A wire network of eight cells at flux 1/12 per square

· 1 · · ·
2 2 2 2 ·
3 3 4 5 5
6 7 8 5 5

Equal digits mark the unit squares of one cell, and thin wires follow the cells' outlines. With f = 1/12 flux quanta per square, bound the lowest eigenvalue λ of (−i d/ds − a)², where a is the vector potential along a wire and junctions are Kirchhoff. In a superconductor, λ sets the Little–Parks shift of Tc.

Bounds are rounded outwards (lower ones down, upper ones up). Percentages come from the printed bounds.

From the picture's lower left corner, the junctions are at A(1, 3), B(2, 3), C(0, 2), D(2, 2), E(3, 2), F(4, 2), G(0, 1), H(1, 1), I(2, 1), J(3, 1), K(1, 0), L(2, 0), M(3, 0). A ring of length P whose flux is δ from an integer costs at least (2πδ/P)². Share out each wire's kinetic energy among rings:

cells enclosed | wires | P | flux | level | share | share×level ≥
1 | AB AB′ | 4 | 1/12 | π²/576 | 3/5 | 0.0102
6 | GH GK HK | 4 | 1/12 | π²/576 | 2/5 | 0.0068
2, 3 | AB AC BF CG DE DI EF GH HI | 12 | 1/2 | π²/144 | 1/5 | 0.0137
2, 5 | AB AC BF CD DE EJ FM JM | 16 | 2/3 | π²/576 | 1/10 | 0.0017
6, 7 | GH GK HI IL KL | 6 | 1/6 | π²/324 | 1/10 | 0.0030
7, 8 | HI HK IJ JM KL LM | 6 | 1/6 | π²/324 | 3/10 | 0.0091
1, 2, 4 | AB′ AC BF CD DI EF EJ IJ | 14 | 1/2 | π²/196 | 2/5 | 0.0201
2, 4, 8 | AB AC BF CD DI EF EJ IL JM LM | 14 | 1/2 | π²/196 | 1/10 | 0.0050
3, 4, 6 | CD CG DE EJ GK HI HK IJ | 10 | 1/3 | π²/225 | 1/5 | 0.0087
4, 5, 8 | DE DI EF FM IL LM | 10 | 1/2 | π²/100 | 3/10 | 0.0296
6, 7, 8 | GH GK HI IJ JM KL LM | 8 | 1/4 | π²/256 | 1/10 | 0.0038
3, 4, 7, 8 | CD CG DE EJ GH HK JM KL LM | 10 | 5/12 | π²/144 | 1/10 | 0.0068
3, 4, 6, 7, 8 | CD CG DE EJ GK JM KL LM | 10 | 1/2 | π²/100 | 1/10 | 0.0098

No wire's shares may exceed 1 in all, and each wire collects share×level from every ring through it. The phase θ is for later.

wire | cells beside it | ℓ | θ = 2πf∫x dy | share used | cost per probability
AB | 1, 2 | 1 | 0 | 1 | 0.0102 + 0.0137 + 0.0017 + 0.0050 = 0.0306
AB′ | 1 | 3 | −π/6 | 1 | 0.0102 + 0.0201 = 0.0303
AC | 2 | 2 | 0 | 4/5 | 0.0137 + 0.0017 + 0.0201 + 0.0050 = 0.0405
BF | 2 | 3 | −2π/3 | 4/5 | 0.0137 + 0.0017 + 0.0201 + 0.0050 = 0.0405
CD | 2, 3 | 2 | 0 | 1 | 0.0017 + 0.0201 + 0.0050 + 0.0087 + 0.0068 + 0.0098 = 0.0521
CG | 3 | 1 | 0 | 3/5 | 0.0137 + 0.0087 + 0.0068 + 0.0098 = 0.0390
DE | 2, 4 | 1 | 0 | 1 | 0.0137 + 0.0017 + 0.0087 + 0.0296 + 0.0068 + 0.0098 = 0.0703
DI | 3, 4 | 1 | −π/3 | 1 | 0.0137 + 0.0201 + 0.0050 + 0.0296 = 0.0684
EF | 2, 5 | 1 | 0 | 1 | 0.0137 + 0.0201 + 0.0050 + 0.0296 = 0.0684
EJ | 4, 5 | 1 | −π/2 | 1 | 0.0017 + 0.0201 + 0.0050 + 0.0087 + 0.0068 + 0.0098 = 0.0521
FM | 5 | 5 | −5π/3 | 2/5 | 0.0017 + 0.0296 = 0.0313
GH | 3, 6 | 1 | 0 | 9/10 | 0.0068 + 0.0137 + 0.0030 + 0.0038 + 0.0068 = 0.0341
GK | 6 | 2 | 0 | 9/10 | 0.0068 + 0.0030 + 0.0087 + 0.0038 + 0.0098 = 0.0321
HI | 3, 7 | 1 | 0 | 9/10 | 0.0137 + 0.0030 + 0.0091 + 0.0087 + 0.0038 = 0.0383
HK | 6, 7 | 1 | −π/6 | 1 | 0.0068 + 0.0091 + 0.0087 + 0.0068 = 0.0314
IJ | 4, 8 | 1 | 0 | 1 | 0.0091 + 0.0201 + 0.0087 + 0.0038 = 0.0417
IL | 7, 8 | 1 | −π/3 | 1/2 | 0.0030 + 0.0050 + 0.0296 = 0.0376
JM | 5, 8 | 1 | −π/2 | 4/5 | 0.0017 + 0.0091 + 0.0050 + 0.0038 + 0.0068 + 0.0098 = 0.0362
KL | 7 | 1 | 0 | 7/10 | 0.0030 + 0.0091 + 0.0038 + 0.0068 + 0.0098 = 0.0325
LM | 8 | 1 | 0 | 1 | 0.0091 + 0.0050 + 0.0296 + 0.0038 + 0.0068 + 0.0098 = 0.0641

The cheapest wire bounds the whole, so λ ≥ 0.0303, set by AB′. From above, London's trial state has constant modulus. If its phase winds (0, 1, 0, 0, 0, 0, 0, 0) times around the cells, its loop currents 2πj obey Kirchhoff's equations, with lengths as resistances and winding − flux as the source:

4j₁ − j₂ = −1/12
−j₁ + 10j₂ − 2j₃ − j₄ − j₅ = 1 − 1/3
−2j₂ + 6j₃ − j₄ − j₆ − j₇ = −1/6
−j₂ − j₃ + 4j₄ − j₅ − j₈ = −1/12
−j₂ − j₄ + 8j₅ − j₈ = −1/3
−j₃ + 4j₆ − j₇ = −1/12
−j₃ − j₆ + 4j₇ − j₈ = −1/12
−j₄ − j₅ − j₇ + 4j₈ = −1/12

Thus j ≈ (−0.008402, 0.049726, −0.034751, −0.043446, −0.048053, −0.043186, −0.054661, −0.057374), and Σj×(right side) ≈ 0.072216. Times 4π², over the total length 31, this gives λ ≤ 0.09197. The windings (0, 0, 0, 0, 1, 0, 0, 0) give the next-lowest value, 0.1157.

Solving on each wire gives an exact count. The levels below k² number Σ⌊kℓ/π⌋ plus the negative pivots of the Hermitian matrix with diagonal Σ cot kℓ and off-diagonals −Σexp(iθ)/sin kℓ.

Here every kℓ is below π, so only the pivots count.

k | pivots, A to M | count
0.2704 | 6.22, 1.51, 4.73, 8.08, 9.09, 1.64, 4.83, 7.92, 10.1, 5.79, 4.17, 4.49, 0.012 | 0
0.2705 | 6.22, 1.51, 4.73, 8.08, 9.09, 1.64, 4.82, 7.92, 10.1, 5.78, 4.16, 4.49, −0.00073 | 1

The count gives 0.073116 ≤ λ ≤ 0.073171. The rings reach 41% of that upper bound, and London's exceeds it by 26%.

The three methods at this and other fields:

flux f | rings' bound, best shares | λ | London's bound | windings
1/20 | 0.0220 | 0.0422 to 0.0423 | 0.0442 | (0, 0, 0, 0, 0, 0, 0, 0)
1/12 | 0.0312 | 0.073116 to 0.073171 | 0.0920 | (0, 1, 0, 0, 0, 0, 0, 0)
1/10 | 0.0397 | 0.0810 to 0.0811 | 0.109 | (0, 1, 0, 0, 0, 0, 0, 0)
1/5 | 0.0320 | 0.0892 to 0.0893 | 0.142 | (0, 1, 1, 0, 1, 0, 0, 0)
3/10 | 0.0529 | 0.130 to 0.131 | 0.256 | (0, 1, 1, 0, 1, 0, 0, 1)
2/5 | 0.0475 | 0.162 to 0.163 | 0.306 | (0, 2, 1, 0, 2, 0, 1, 0)
1/2 | 0.0562 | 0.129 to 0.130 | 0.317 | (0, 2, 1, 1, 2, 0, 1, 0)